The best shape of cluster for the ionic t–V model on the stacked honeycomb lattice at n = 3/8

Spinless fermions move on an infinite three-dimensional lattice with sites A, B, C and D in each cell. Each cell's bonds, with the far end's cell offset in brackets, are of two types:
  α: A–B, C–D, B–A(1,0,0), D–C(1,0,0), B–A(1,−1,0), D–C(1,−1,0)
  β (between layers): A–C, B–D, C–A(0,0,1), D–B(0,0,1)
Each site has five bonds.

  H = Σ_bonds [−t T_ij + V n_i n_j] + Σ_sites ε n_i,

with T_ij = c†_i c_j + h.c. and n_i = c†_i c_i. Here t = 1 and V = 1.5; ε = −1 on A and D; ε = 1 on B and C. There are n = 3/8 fermions per site, or 3/2 per cell, and e is the ground-state energy per site.

Which of these clusters of seven sites gives the highest lower bound on e? Sites are named by position, so B100 is site B of cell (1,0,0).
  (a) A000 B000 D000 B001 D001 B002 D002
  (b) A012 B012 D012 C100 A101 C101 A102
  (c) A000 C000 D000 B001 C001 D001 A002
  (d) A010 B010 D010 B011 D011 A101 A111
  (e) B010 C010 D010 B011 D011 C100 C110
  (f) A010 B010 C010 D010 B011 D011 A100
  (g) A010 B010 C010 D010 A011 B011 C100
  (h) A010 B010 C010 D010 B011 A100 C100
  (i) B000 D000 B001 D010 A100 C100 A101

Bounds are rounded outwards (lower ones down, upper ones up). Gaps come from the printed numbers.

Averaging a ground state over the lattice's symmetries keeps its energy and gives equivalent terms equal means. The equivalent sites are A ~ D and B ~ C. So if a cluster operator h has the same total coefficient, for each type of term, as one cell of H − μ Σ n_i, then 4e − 1.5μ = ⟨h⟩, which is at least the lowest level λ of h over all sectors of particle number. Each bound has its own best μ, and a cluster's means refer to a mixture of the lowest states of h with the right density. A cell has six α bonds and four β bonds, so with the sites numbered as listed, equal weights are:
cluster | bonds | shape | weight of a bond (α, β) | of a site (A, B)
(a) | α 12, β 23 34 45 56 67 | path | 6, 4/5 | 1/2, 2/3
(b) | α 12 27, β 23 45 56 67 | tree | 3, 1 | 1/2, 2/3
(c) | α 23 56, β 12 34 46 57 | path | 3, 1 | 1/2, 2/3
(d) | α 12 46 47, β 23 34 45 | tree | 2, 4/3 | 2/5, 1
(e) | α 23 36 37, β 13 34 45 | tree | 2, 4/3 | 1, 2/5
(f) | α 12 27 34, β 13 24 45 56 | 4-ring, three dangling sites | 2, 1 | 1/2, 2/3
(g) | α 12 34 47 56, β 13 24 35 46 | two 4-rings, one dangling site | 3/2, 1 | 2/3, 1/2
(h) | α 12 26 34 47, β 13 24 45 67 | two 4-rings, one dangling site | 3/2, 1 | 2/3, 1/2
(i) | α 15 26 37 46, β 12 23 56 67 | two 4-rings, one dangling site | 3/2, 1 | 1/2, 2/3

Upper bounds come from trial states. Uncorrelated sites, filled at random so as to minimize just the on-site terms, have energy −0.375. A Hartree–Fock state with about equal densities on equivalent sites gives e ≤ −0.7181. Separate rods holding 7/10 of the bonds, in matrix-product states of bond dimension 50, give e ≤ −0.6158. A gap is the distance from a lower bound to −0.7181, relative to the energy −0.375 + 0.7181 = 0.3431 gained over the uncorrelated sites.

Each bound is at its best μ. N lists the particle numbers in one optimal mixture, with uncertified probabilities.
cluster | equal weights | optimized weights | gap | N | seconds
(a) | −1.9580 | −1.5863 | 253% | 2 (0.37), 3 (0.61), 4 (0.01), 5 (0.01) | 0.2
(b) | −1.4241 | −1.2146 | 145% | 2 (0.59), 3 (0.15), 4 (0.26) | 0.1
(c) | −1.6285 | −1.5223 | 234% | 2 (0.28), 3 (0.72) | <0.1
(d) | −1.2594 | −1.0448 | 95% | 1 (0.018), 2 (0.639), 3 (0.032), 4 (0.168), 5 (0.128), 6 (0.015) | 0.2
(e) | −1.4096 | −1.2947 | 168% | 1 (0.25), 2 (0.75) | <0.1
(f) | −1.3431 | −1.0861 | 107% | 2 (0.32), 3 (0.58), 4 (0.10) | 0.1
(g) | −1.2460 | −1.1761 | 133% | 2 (0.57), 3 (0.43) | <0.1
(h) | −1.1607 | −1.0484 | 96% | 2 (0.56), 3 (0.44) | <0.1
(i) | −1.1992 | −0.9890 | 79% | 1 (0.01), 2 (0.47), 3 (0.28), 4 (0.24) | 0.1

Cluster (i) is best after optimization, while with equal weights (h) is best. Reweighting helps (a) most, by 0.3717.

The weights of (a), at μ = −1.48, round to
  h = −6 T_12 − 2.84 T_23 − 1.16 T_34 + 9 n_1 n_2 + 4.58 n_2 n_3 + 1.42 n_3 n_4 + 2.22 n_1 − 1.26 n_3 + 4.71 n_2 + 0.25 n_4.
With 0, 1, 2, … fermions the lowest levels are about 0.00, −4.123, −4.127, −4.127, −4.127, −4.127, −1.15, 20.92. The proved minimum gives e ≥ [−4.1274 − 1.48 × 1.5]/4 ≥ −1.5869. A separate certificate, not shown, has less rounded coefficients, and its own minimum over all particle numbers gives −1.5863.

The weights of (d), at μ = 0.7, round to
  h = −6(T_46 + T_47)/2 − 0.09 T_23 − 1.93 T_34 − 1.98 T_45 + 9(n_4 n_6 + n_4 n_7)/2 − 0.06 n_2 n_3 + 3.42 n_3 n_4 + 2.64 n_4 n_5 − 1.03 n_3 − 0.95 n_5 − 1.42(n_6 + n_7)/2 + 0.04 n_2 + 0.56 n_4.
The levels are about 0.00, −5.228, −5.229, −5.229, −5.229, −5.235, −5.235, 12.20. The proved minimum gives e ≥ [−5.2348 + 0.7 × 1.5]/4 = −1.0462. A separate certificate with less rounded coefficients gives −1.0448.

For (i), at μ = 0.21, h is the sum over rows of the coefficient times the average of the operators.
operators | equal share | mean at equal shares (uncertified) | optimized coefficient, rounded
T_ij on α bonds, total −6:
  T_15, T_37 | 1/2 | 0.79 | −0.56
  T_26 | 1/4 | 0.31 | −2.71
  T_46 | 1/4 | 0.52 | −2.73
T_ij on β bonds, total −4:
  T_12, T_23 | 1/2 | 0.32 | −0.93
  T_56, T_67 | 1/2 | 0.22 | −3.07
n_i n_j on α bonds, total 9:
  n_1 n_5, n_3 n_7 | 1/2 | 0.001 | 1.48
  n_2 n_6 | 1/4 | 0.01 | 4.28
  n_4 n_6 | 1/4 | 0.04 | 3.24
n_i n_j on β bonds, total 6:
  n_1 n_2, n_2 n_3 | 1/2 | 0.03 | 0.43
  n_5 n_6, n_6 n_7 | 1/2 | 0.07 | 5.57
n_i on A and D, total −2.42:
  n_2 | 1/4 | 0.23 | −0.85
  n_4 | 1/4 | 0.67 | −0.31
  n_5, n_7 | 1/2 | 0.55 | −1.26
n_i on B and C, total 1.58:
  n_1, n_3 | 2/3 | 0.29 | 0.42
  n_6 | 1/3 | 0.17 | 1.16
The levels are about 0.00, −4.271, −4.272, −4.270, −4.270, −3.05, −1.65, 14.16. The proved minimum gives e ≥ [−4.2718 + 0.21 × 1.5]/4 = −0.9892. A separate certificate with less rounded coefficients gives −0.9890. Equal weights let ⟨T_15⟩ exceed ⟨T_26⟩ by 0.48, and the optimum brings both to about 0.51.

The gap 0.2709 of (i) splits among the terms of H by the difference of their uncertified means:
term | coefficient per site | mean in the bound | in the best trial state | part of the gap
T_ij on α bonds | −1.5 | 0.5121 | 0.2447 | 0.401
T_ij on β bonds | −1 | 0.2741 | 0.2341 | 0.040
n_i n_j on α bonds | 2.25 | 0.0286 | 0.0443 | 0.035
n_i n_j on β bonds | 1.5 | 0.0728 | 0.0456 | −0.041
n_i on A and D | −0.5 | 0.4954 | 0.6602 | −0.082
n_i on B and C | 0.5 | 0.2546 | 0.0898 | −0.082

Two shapes can share H, each adding its own λ. Pairing (i) with (a), (b), (c), (d), (e), (f), (g) or (h) gains nothing at this precision.

Result: −0.9890 ≤ e ≤ −0.7181, a gap of 79%. The lower bound comes from the separate certificate for cluster (i).

With V tripled, the optimized bounds become (a) −1.4768, (b) −1.0538, (c) −1.3953, (d) −0.9175, (e) −1.2373, (f) −0.9058, (g) −0.9912, (h) −0.8617 and (i) −0.8019, so the lead is unchanged.